Band bottom of a rectangular array of antidots with plane group p2mm

A particle in the infinite continuum has H = −∇²/(4π²) + V. The cell is spanned by perpendicular vectors of lengths 1 and 0.8. With centres in fractional coordinates, V = 2.5 in squares of side 0.2 (parallel to the axes) centred at (1/4, 0) and (3/4, 0); V = 1.5 in a square of side 0.4 (parallel to the axes) centred at (1/2, 1/2); and V = 0 elsewhere. Bound its least energy E₀.

Bounds are rounded outwards (lower ones down, upper ones up), and each term in a sum's upper bound is rounded up. Percentage widths come from the printed numbers.

The squares fill f = 2×0.2²/0.8 ≈ 0.1000 and 0.4²/0.8 ≈ 0.2000 of the cell. So ⟨V⟩ ≈ 0.5500, its variance is σ² ≈ 0.7725, and 0 ≤ E₀ ≤ 0.550. Wave vectors are listed in the reciprocal basis, so exp(2πi G·r) is periodic for integers G = (h, j), and |G|² = h² + 1.5625j². The ground state is periodic, and every wave but the constant has kinetic energy t = |G|² ≥ 1. Temple's bound is ⟨V⟩ − σ²/(1 − ⟨V⟩) ≥ −1.17, no better than min V. Capping all those t at 1 lowers H to 1 + V minus the projector on the constant. So E is a lower bound if 1 + V − E is positive, with harmonic mean at least 1. At E = 0.206 that mean is 1/(0.1/3.294 + 0.2/2.294 + 0.7/0.794) ≈ 1.0008.

The Fourier coefficients are V(G) = Σ V f F S, where F is the product of sin x/x at x = π × side × each Cartesian component of G, and S is the mean of exp(−2πi G·r) over the centres. Let w sum |V(G)|² over a set of equivalent G, so that by Parseval the w total σ². Among the first shells, it vanishes for (1, 2). Off the constant, H ≥ t, so by the Schur complement any E below 1 with Σ w/(t − E) ≤ ⟨V⟩ − E is a lower bound. Try E = 0.283, with F and w calculated from unrounded values:

G | count | t | F | S | w | w/(t − 0.283) ≤
(1, 0) | 2 | 1 | 0.935, 0.757 | 0, −1 | 0.1031 | 0.1438
(0, 1) | 2 | 1.5625 | 0.900, 0.637 | 1, −1 | 0.00232 | 0.0019
(1, 1) | 4 | 2.5625 | 0.842, 0.482 | 0, 1 | 0.08357 | 0.0367
(2, 0) | 2 | 4 | 0.757, 0.234 | −1, 1 | 0.0283 | 0.0077
(2, 1) | 4 | 5.5625 | 0.681, 0.149 | −1, −1 | 0.1849 | 0.0351
(0, 2) | 2 | 6.25 | 0.637, 0 | 1, 1 | 0.05066 | 0.0085
(3, 0) | 2 | 9 | 0.505, −0.156 | 0, −1 | 0.00438 | 0.0006

The remaining 0.315, or 41% of σ², has t ≥ 10.25 and adds at most 0.0317. The total, 0.2660, is under ⟨V⟩ − E ≥ 0.2669, so E₀ ≥ 0.283, which beats 0.206.

Now keep all waves below t = Λ, and write [g] for a function's matrix in them. Schur's bound subtracts ([V²] − [V]²)/(Λ − E) from [V]. Capping the kinetic energy at Λ replaces [V] by [1/(Λ + V − E)]⁻¹ − Λ + E, since a positive g is at least [1/g]⁻¹. Either way, E is a lower bound if t plus that matrix has no eigenvalue below E.

waves | Λ | Ritz (upper) | Schur | capped | width/(⟨V⟩ − E₀) | time
1 | 1 | 0.55 | −0.14 | 0.20 | 205% | 5 ms
9 | 4 | 0.417 | 0.297 | 0.337 | 47% | 6 ms
23 | 10.25 | 0.387 | 0.367 | 0.369 | 11% | 8 ms
71 | 29 | 0.3802 | 0.3764 | 0.3766 | 2.1% | 17 ms
199 | 80.6 | 0.37920 | 0.37846 | 0.37847 | 0.43% | 73 ms
603 | 239 | 0.37903 | 0.37887 | 0.37887 | 0.094% | 1.1 s

So 0.37887 ≤ E₀ ≤ 0.37903. The table's percentages take ⟨V⟩ − E₀ as 0.17097. From 71 waves on, the width falls about as Λ^−1.5. The Ritz state has kinetic energy 0.14, and 5.2% and 7.6% of its weight in the two sets of squares, which fill 10% and 20%.

Second-order perturbation theory has Σw/t ≈ 0.1031 + 0.0015 + 0.0326 + 0.0071 + 0.0332 + 0.0081 + 0.0005, plus at most 0.0308. Its energy, in [0.333, 0.364], is provably too low.

At other strengths:

V scaled by | ⟨V⟩ | capped, one wave | E₀ from 199 waves
−1 | −0.550 | −1.676 | [−0.7527, −0.7513]
0.25 | 0.138 | 0.099 | [0.1252, 0.1254]
1 | 0.550 | 0.206 | [0.37847, 0.37920]
4 | 2.200 | 0.271 | [0.6899, 0.6940]